Inner projections for two particles in a one-dimensional trap, with softened dipolar repulsion

Two particles in ℝ have H = ½(p₁² + p₂² + r₁² + r₂²) + V in oscillator units, with V = 2/(8 + r³) at distance r. E is the lowest level with even relative parity (as for bosons) and an unexcited centre of mass.

Bounds are rounded outwards (lower ones down, upper ones up). Gaps come from the printed numbers.

Write the state as f(r) times the free exp(−r²/4). On f, H = 1 + K + V, and means ⟨…⟩ have the weight exp(−r²/2). Here Krᵏ = k rᵏ − k(k − 1) rᵏ⁻², so Kr² = −2 + 2r² and Kr³ = −6r + 3r³. Its levels are 0, 2, 4, … ⟨Krᵏ⟩ = 0 and ⟨r⟩ = μ = √(2/π) ≈ 0.7978846 give ⟨r²⟩ = 1, ⟨r³⟩ = 2μ, ⟨r⁴⟩ = 3, ⟨r⁵⟩ = 8μ, ⟨r⁶⟩ = 15, ⟨r⁷⟩ = 48μ, ⟨r⁸⟩ = 105 and ⟨r⁹⟩ = 384μ.

Schwarz's inequality gives V ≥ |g⟩⟨g|/⟨g²/V⟩ for any g. Choosing g = (K − ε)f makes this weaker repulsion solvable: it lifts as many of K's levels above ε as the quadratic form G = ⟨fg⟩ + ⟨g²/V⟩ has negative directions. Try f = 1, with Kf = 0 and 1/V = (8 + r³)/2:
⟨(8 + r³)f²⟩ = ⟨8 + r³⟩ = 8 + 2μ.
So G ≈ 4.7979ε² − ε, negative from 0 to 0.208. Hence E − 1 ≥ 0.208.

At ε = 0.22, one level must be lifted:
f = 1 + 0.019r² − 0.0019r³
g = −0.258 + 0.0114r + 0.03382r² − 0.005282r³
⟨fg⟩ ≈ ⟨−0.258 + 0.0114r + 0.028918r² − 0.0045752r³ + 0.00062092r⁴ − 0.00016462r⁵ + 0.000010036r⁶⟩ ≈ −0.22632
⟨g²/V⟩ ≈ ⟨0.26626 − 0.02353r − 0.069285r² + 0.047268r³ + 0.0011523r⁴ − 0.01009r⁵ + 0.0018599r⁶ + 0.00051168r⁷ − 0.00017864r⁸ + 0.00001395r⁹⟩ ≈ 0.22569.
G ≈ −0.00063 < 0, so E − 1 ≥ 0.22. Bazley's projection on 1, 2, 4, 8 and 16 of K's eigenfunctions gives 0.208, 0.22000, 0.220716, 0.220768 and 0.22078023.

Building f from the first n of 1, r², r³, …, with Rayleigh–Ritz in the same, encloses E − 1. Gaps are relative to V's shift of this level, about 0.221.
n | lower | upper | gap | time
2 | 0.22000 | 0.22080 | 0.36% | 9 ms
3 | 0.22062 | 0.22079 | 0.077% | 10 ms
4 | 0.220707 | 0.220782 | 0.034% | 10 ms
6 | 0.2207725 | 0.2207805 | 0.0036% | 20 ms
8 | 0.22078003 | 0.22078039 | 0.00016% | 30 ms
12 | 0.2207803767 | 0.2207803795 | 1.3×10⁻⁶% | 70 ms
So 1.2207803767 ≤ E ≤ 1.2207803795.